Bounds along a uniform stretch of OLi⁹⁺

Two electrons move in the continuum around fixed nuclei: O and Li are a distance R apart. In atomic units Ĥ = h₁ + h₂ + 1/r₁₂ + 24/R, with h = −∇²/2 − 8/r_O − 3/r_Li, and the last term of Ĥ is the Coulomb energy among the centres. The point group is C∞v, of whose rotations about the z axis only multiples of 45° are used to sort the states. Enclose the lowest singlet and triplet at R = 0.3, 0.6 and 1.25, and the two-electron levels between those sizes.

Bounds are rounded outwards (lower ones down, upper ones up), with a²L rounded down and the tangents' coefficients up. Gaps come from the printed numbers.

Certified lower bounds on the lowest few levels of h are:

R | 1σ | 2σ | 1π | 3σ
0.3 | −42.236 | −17.595 | −13.798 | −12.386
0.6 | −37.056 | −16.504 | −12.183 | −11.035
1.25 | −34.409 | −11.992 | −10.310 | −9.831

The electrons' repulsion is positive, so filling those levels gives a lower bound, called bare. Bazley's bound restores part of the repulsion, by the Cauchy–Schwarz inequality 1/r₁₂ ≥ (Q r₁₂ Q)⁻¹ on a set Q of orbital pairs. Correlated Gaussians give the upper bound. If that lies below Bazley's bound ρ on the next level of the same symmetry (or a later one, if several are treated together), their residual, weighted by the inverse kinetic energy, gives a third lower bound (Temple and Lehmann). The lowest singlet has no node and so is totally symmetric, while for other spins the lower bounds are taken over every symmetry and Gaussians are tried in the likeliest. The leading configurations' weights are uncertified. These first tables omit the Coulomb energy among the centres, and give in brackets the gap to the upper bound as a share of the trial function's mean electron repulsion W.

R | lowest singlet found | W | bare | Bazley | ρ | best enclosure
0.3 | ¹Σ⁺ (1σ)² over 99% | 4.749 | −84.472 | −79.894 (6.8%) | −48.36 (above three levels) | [−79.572672, −79.572609] (0.0013%)
0.6 | ¹Σ⁺ (1σ)² over 99% | 4.663 | −74.112 | −69.646 (8.0%) | −51.54 | [−69.2749861, −69.2749267] (0.0013%)
1.25 | ¹Σ⁺ (1σ)² over 99% | 4.687 | −68.818 | −64.336 (8.0%) | −45.12 | [−63.9618662, −63.9617761] (0.0019%)

R | lowest triplet found | W | bare | Bazley | ρ | best enclosure
0.3 | ³Σ⁺ 1σ 2σ over 99% | 2.251 | −59.831 | −57.561 (1.4%) | −52.94 | [−57.531008, −57.530207] (0.036%)
0.6 | ³Σ⁺ 1σ 2σ over 99% | 1.741 | −53.560 | −51.800 (1.3%) | −46.47 | [−51.777215, −51.776783] (0.025%)
1.25 | ³Σ⁺ 1σ 2σ 97% | 1.134 | −46.401 | −45.190 (1.6%) | −42.71 | [−45.172763, −45.171931] (0.073%)

R | triplet − singlet with Bazley's bounds | with the best
0.3 | [22.011609, 22.363793] | [22.041601, 22.042465]
0.6 | [17.4749267, 17.869217] | [17.4977117, 17.4982031]
1.25 | [18.7717761, 19.164069] | [18.7890131, 18.7899352]

Scaling lengths by R turns R²Ĥ into a kinetic energy plus R times a fixed potential, so for the total energy R²E is concave. At each size a, adding the centres' unrounded energy gives totals L ≤ E ≤ U. Chords of a²L bound R²E from below, and the trial function, of kinetic energy T, gives the tangent a²T + a(U − T)R from above. U is raised by 0.0001, which covers the rounding of T for R ≥ a/2.

a | singlet [L, U] | T | a²L | tangent | halfway to the next size
0.3 | [0.4273, 0.4275] | 60.5973 | 0.0384 | 5.4538 − 18.0509R | E(0.45) ∈ [−26, −13]
0.6 | [−29.2750, −29.2748] | 58.8111 | −10.5390 | 21.1720 − 52.8515R | E(0.925) ∈ [−48, −32]
1.25 | [−44.7619, −44.7616] | 59.1402 | −69.9405 | 92.4066 − 129.8772R | —

a | triplet [L, U] | T | a²L | tangent | halfway to the next size
0.3 | [22.4689, 22.4699] | 49.7596 | 2.0222 | 4.4784 − 8.1869R | E(0.45) ∈ [−5.5, 3.3]
0.6 | [−11.7773, −11.7766] | 42.6596 | −4.2399 | 15.3575 − 32.6617R | E(0.925) ∈ [−26.2, −17.4]
1.25 | [−25.9728, −25.9718] | 37.0688 | −40.5825 | 57.9200 − 78.8007R | —